Moment hierarchy for the spin-5/2 Heisenberg model on the bilayer kagome lattice, J = (1, 0.8)

Spins 5/2 sit on the infinite bilayer kagome lattice. Its 2D cell has six sites (A1 to A6), and A2(0,1) is A2 shifted by (0,1) cells. Each cell's 15 bonds form two symmetry classes:
class 1, J₁ = 1: A1–A2, A1–A2(0,1), A1–A3, A1–A3(−1,1), A2–A3, A2–A3(−1,0), A4–A5, A4–A5(−1,1), A4–A6, A4–A6(0,1), A5–A6, A5–A6(1,0) (in a layer, making separate nets)
class 2, J₂ = 0.8: A1–A4, A2–A6, A3–A5 (rungs, making dimers)
H = Σ J Sᵢ·Sⱼ counts each bond once, with ħ = 1. Bound the ground-state energy per site, e.

Bounds and proved ranges are rounded outwards (lower ends down, upper ends up), and a tiny safety margin can shift even round values. Gaps and percentages come from the printed numbers.

Let c₁, c₂ be the means of ⟨S·S⟩ over each class. Then e = 2c₁ + 0.4 c₂. Adding angular momenta shows c₂ ≥ −35/4 on a bond and 3c₁ ≥ −51/4 on a triangle (A1, A2, A3). Multiplying by 0.4 and 2/3 and summing gives e ≥ −12.0000.

Any state bounds e from above. These repeat a unit along the given cell vectors, perhaps with commuting or disjoint gates on top, so that interval arithmetic can evaluate them on the infinite lattice.
optimized unit | repeated by | e ≤
six unentangled spins | (1,0) (0,1) | −8.75 + 10⁻⁶
six spins with 15 commuting gates exp(−iθSᶻSᶻ), one a bond, in local axes | (1,0) (0,1) | −9.3637
one 6-site cluster | (1,0) (0,1) | −9.1934
two 6-site clusters joined by four 2-site gates | (1,0) (1,−2) | −9.3214

The matrix ⟨P†Q⟩ over any list of operators is positive semidefinite in every state. A ground state averaged over symmetries keeps its energy, so entries can be equated under translations and 24 point operations, and many vanish or coincide by spin symmetries and time reversal. Optimizing over the remaining entries, or moments, is a semidefinite program, whose dual certificate is verified in interval arithmetic. The list is centred on A1, with 1 included, and reach is the sum of an operator's sites' distances from the centre, in bonds. For example, with A1, A2, A4 as sites 0 to 2, the matrix's real part, summed over components, includes
P \ Q | S₀ | S₁ | S₂ | iS₀×S₁ | iS₀×S₂
S₀ | 35/4 | c₁ | c₂ | −c₁ | −c₂
S₁ | c₁ | 35/4 | ⟨S₁·S₂⟩ | c₁ | 0
S₂ | c₂ | ⟨S₁·S₂⟩ | 35/4 | 0 | c₂
iS₀×S₁ | −c₁ | c₁ | 0 | 1225/16 − c₁ − ⟨(S₀·S₁)²⟩ | (35/4)⟨S₁·S₂⟩ − Re⟨(S₀·S₁)(S₀·S₂)⟩
iS₀×S₂ | −c₂ | 0 | c₂ | (35/4)⟨S₁·S₂⟩ − Re⟨(S₀·S₁)(S₀·S₂)⟩ | 1225/16 − c₂ − ⟨(S₀·S₂)²⟩

rung | operators added (how many) | moments | e ≥ | relative gap to −9.3637 | uncertified c₁, c₂ | seconds
1 | Sᵢ to reach 1 (6) | 5 | −12.2501 | 31% | −4.38, −8.75 | <0.1
2 | Sᵢ to reach 4 (72) | 59 | −12.2501 | 31% | −4.38, −8.75 | <0.1
3 | Sᵢ·Sⱼ on bonds to reach 4 (29) | 108 | −12.2501 | 31% | −4.38, −8.75 | <0.1
4 | Sᵢ×Sⱼ on bonds to reach 6 (75) | 352 | −10.1119 | 8.0% | −3.66, −6.99 | 0.3
5 | rank-2 SᵢSⱼ on bonds to reach 4 (29) | 352 | −10.1119 | 8.0% | −3.66, −6.99 | 0.3
6 | products of spins two steps apart to reach 3 (96) | 967 | −10.0803 | 7.7% | −3.65, −6.96 | 0.9
7 | three-spin products to reach 2 (40) | 1292 | −9.9438 | 6.2% | −3.58, −6.97 | 2
8 | Sᵢ·Sⱼ on bonds to reach 12 (355); Sᵢ×Sⱼ on bonds to reach 8 (147); rank-2 SᵢSⱼ on bonds to reach 8 (147); products of spins two steps apart to reach 4 (234); three-spin products to reach 5 (256) | 6638 | −9.8592 | 5.3% | −3.54, −6.92 | 130
Rank 2 is the symmetric traceless part of the tensor product, and pairs two steps apart get all three products. Three-spin products live on connected triples, as Sᵢ(Sⱼ·Sₖ) and Sᵢ·(Sⱼ×Sₖ). The levels of a triangle require 3c₁ ≥ −12.75, but rungs 1, 2 and 3 have −13.14, −13.14 and −13.14. Rung 4 has −10.98.

Starting from rung 7's −9.9438, each group of operators is either dropped or extended by one shell, and the extensions' gains were used to choose rung 8:
operators | e ≥ if dropped | next reach (how many) | moments | e ≥ if extended
Sᵢ | −10.0636 | 5 (112) | 1586 | −9.9435
Sᵢ·Sⱼ on bonds | −9.9916 | 5 (61) | 1430 | −9.9424
Sᵢ×Sⱼ on bonds | −10.1080 | 7 (125) | 1648 | −9.9304
rank-2 SᵢSⱼ on bonds | −9.9438 | 5 (61) | 1430 | −9.9437
products of spins two steps apart | −9.9790 | 4 (234) | 2010 | −9.9281
three-spin products | −10.0803 | 3 (104) | 1753 | −9.8898
Dropping Sᵢ×Sⱼ on bonds costs most, 0.1642 or 28% of that rung's gap. Of the extensions that were run, that of three-spin products gains most, 0.054 or 9.3% of that rung's gap.

Rung 8 raises the −12.0000 worked out above to −9.8592, with a separate certificate that isn't printed. So −9.8592 ≤ e ≤ −9.3637, which is 0.6137 to 1.1092 below the unentangled state's −8.75. Minimizing and maximizing a mean under rung 7 and e ≤ −9.3637 bounds it too.
symmetry-averaged mean | rung 8, uncertified | best trial state | proved range
c₁ | −3.545 | −3.369 | −3.739 to −3.076
c₂ | −6.923 | −6.562 | −8.026 to −4.718 (valid, but the solve stopped short)
S·S on A1–A5 (2 steps) | 3.068 | not run | 2.192 to 3.287 (valid, but the solve stopped short)
S·S on A1–A2(1,0) (2 steps) | 1.609 | not run | −3.367 to 6.216
S·S on A1–A1(1,0) (3 steps) | −1.825 | not run | ≥ −7.099
S·S on A1–A5(−1,0) (3 steps) | −1.583 | not run | −6.566 to 3.623
S·S on A1–A4(1,0) (4 steps) | 1.811 | not run | not run

At other values of J₂, rung 7 and a state with commuting gates, its repeating unit and angles chosen afresh for each row, give these bounds, beside the rung's uncertified means:
J₂ | e ≥ | e ≤ | relative gap | c₁ | c₂ | S·S on A1–A5
0.2 | −7.9869 | −7.4765 | 6.8% | −3.70 | −5.77 | 2.78
0.4 | −8.5991 | −8.0850 | 6.4% | −3.66 | −6.41 | 3.00
0.6 | −9.2577 | −8.7153 | 6.2% | −3.62 | −6.74 | 3.08
1 | −10.6495 | −10.0269 | 6.2% | −3.54 | −7.14 | 3.13
1.2 | −11.3701 | −10.7025 | 6.2% | −3.50 | −7.27 | 3.13
1.6 | −12.8460 | −12.0830 | 6.3% | −3.43 | −7.47 | 3.12